Kerr modes with pair creation on an open chain of three sites

The a are boson annihilation operators, with no limit on the numbers n = a†a. Enclose the lowest eigenvalue E₀ of
  (a) H = −2a₁†a₁ + a₂†a₂ − 2a₃†a₃ + a₁†²a₁² + a₂†²a₂² + a₃†²a₃² − (a₁a₂ + 8a₁² + a₂a₃ + 4a₂² + 8a₃² + h.c.)
  (b) H = 4a₁†a₁ + 4a₂†a₂ + 4a₃†a₃ + a₁†²a₁² + 3a₂†²a₂² + a₃†²a₃² − (3a₁a₂ + 12a₁² + 3a₂a₃ + 12a₂² + 12a₃² + h.c.)
  (c) H = a₂†a₂ + a₃†a₃ + 3a₁†²a₁² + a₂†²a₂² + 2a₃†²a₃² − (3a₁a₂ + 6a₁² + 3a₂a₃ + 12a₃² + h.c.)
  (d) H = 4a₁†a₁ − 2a₃†a₃ + 2a₁†²a₁² + 3a₂†²a₂² + a₃†²a₃² − (a₁a₂ + 8a₁² + 2a₂a₃ + 6a₂² + 8a₃² + h.c.)

Bounds are rounded outwards (lower ones down, upper ones up). Percentages come from the rounded numbers as printed.

(a) With |A|² = A†A, put each term that changes the n's into a square:
  (1/6)|2a₁ − 3a₂†|² = 3/2 + (2/3)a₁†a₁ + (3/2)a₂†a₂ − (a₁a₂ + h.c.)
  (1/6)|3a₂ − 2a₃†|² = 2/3 + (3/2)a₂†a₂ + (2/3)a₃†a₃ − (a₂a₃ + h.c.)
  (8/9)|−9 + a₁²|² = 72 + (8/9)a₁†²a₁² − (8a₁² + h.c.)
  (4/5)|−5 + a₂²|² = 20 + (4/5)a₂†²a₂² − (4a₂² + h.c.)
  (8/9)|−9 + a₃²|² = 72 + (8/9)a₃†²a₃² − (8a₃² + h.c.)
Since a†²a² = n(n − 1), what is left is −997/6 and a function of each whole number n:
  (1/9)n₁(n₁ − 1) − (8/3)n₁ ≥ −52/3, at n₁ = 12
  (1/5)n₂(n₂ − 1) − 2n₂ ≥ −6, at n₂ = 5
  (1/9)n₃(n₃ − 1) − (8/3)n₃ ≥ −52/3, at n₃ = 12
The squares are nonnegative, so adding all this gives E₀ ≥ −1241/6 ≥ −206.8334.

For an upper bound, take coherent states with α = (3, 2, 3), which replace each a and a† by its α. Then ⟨H⟩ = −2·9 + 4 − 2·9 + 81 + 16 + 81 − 2·6 − 16·9 − 2·6 − 8·4 − 16·9 = −198.

Hence −206.8334 ≤ E₀ ≤ −198, a gap of 4.5% of the trial energy's depth below the vacuum (at 0).

(b) Take
  (1/4)|4a₁ − 3a₂†|² = 9/4 + 4a₁†a₁ + (9/4)a₂†a₂ − (3a₁a₂ + h.c.)
  3|a₂ − a₃†|² = 3 + 3a₂†a₂ + 3a₃†a₃ − (3a₂a₃ + h.c.)
  |−12 + a₁²|² = 144 + a₁†²a₁² − (12a₁² + h.c.)
  (2/3)|−9 + 2a₂²|² = 54 + (8/3)a₂†²a₂² − (12a₂² + h.c.)
  |−12 + a₃²|² = 144 + a₃†²a₃² − (12a₃² + h.c.)
What is left is −1389/4 and
  nothing on site 1
  (1/3)n₂(n₂ − 1) − (5/4)n₂ ≥ −11/6, at n₂ = 2
  n₃ ≥ 0, at n₃ = 0
So E₀ ≥ −4189/12 ≥ −349.0834.

For an upper bound, take coherent states with α = (3.4, 2.2, 3.4). Then ⟨H⟩ = 4·11.56 + 4·4.84 + 4·11.56 + 133.6336 + 3·23.4256 + 133.6336 − 6·7.48 − 24·11.56 − 6·7.48 − 24·4.84 − 24·11.56 = −311.416.

Hence −349.0834 ≤ E₀ ≤ −311.416, a gap of 12% of the trial energy's depth below the vacuum (at 0).

(c) Take
  (1/4)|4a₁ − 3a₂†|² = 9/4 + 4a₁†a₁ + (9/4)a₂†a₂ − (3a₁a₂ + h.c.)
  |3a₂ − a₃†|² = 1 + 9a₂†a₂ + a₃†a₃ − (3a₂a₃ + h.c.)
  (3/5)|−5 + 2a₁²|² = 15 + (12/5)a₁†²a₁² − (6a₁² + h.c.)
  2|−6 + a₃²|² = 72 + 2a₃†²a₃² − (12a₃² + h.c.)
What is left is −361/4 and
  (3/5)n₁(n₁ − 1) − 4n₁ ≥ −44/5, at n₁ = 4
  n₂(n₂ − 1) − (41/4)n₂ ≥ −63/2, at n₂ = 6
  nothing on site 3
So E₀ ≥ −130.55.

For an upper bound, take coherent states with α = (1.5, 1.5, 2.5). Then ⟨H⟩ = 2.25 + 6.25 + 3·5.0625 + 5.0625 + 2·39.0625 − 6·2.25 − 12·2.25 − 6·3.75 − 24·6.25 = −106.125.

Hence −130.55 ≤ E₀ ≤ −106.125, a gap of 23% of the trial energy's depth below the vacuum (at 0).

(d) Take
  (1/4)|4a₁ − a₂†|² = 1/4 + 4a₁†a₁ + (1/4)a₂†a₂ − (a₁a₂ + h.c.)
  |2a₂ − a₃†|² = 1 + 4a₂†a₂ + a₃†a₃ − (2a₂a₃ + h.c.)
  2|−4 + a₁²|² = 32 + 2a₁†²a₁² − (8a₁² + h.c.)
  2|−3 + a₂²|² = 18 + 2a₂†²a₂² − (6a₂² + h.c.)
  (4/5)|−10 + a₃²|² = 80 + (4/5)a₃†²a₃² − (8a₃² + h.c.)
What is left is −525/4 and
  nothing on site 1
  n₂(n₂ − 1) − (17/4)n₂ ≥ −27/4, at n₂ = 3
  (1/5)n₃(n₃ − 1) − 3n₃ ≥ −64/5, at n₃ = 8
So E₀ ≥ −754/5 = −150.8.

For an upper bound, take coherent states with α = (1.8, 1.6, 3). Then ⟨H⟩ = 4·3.24 − 2·9 + 2·10.4976 + 3·6.5536 + 81 − 2·2.88 − 16·3.24 − 4·4.8 − 12·2.56 − 16·9 = −134.904.

Hence −150.8 ≤ E₀ ≤ −134.904, a gap of 12% of the trial energy's depth below the vacuum (at 0).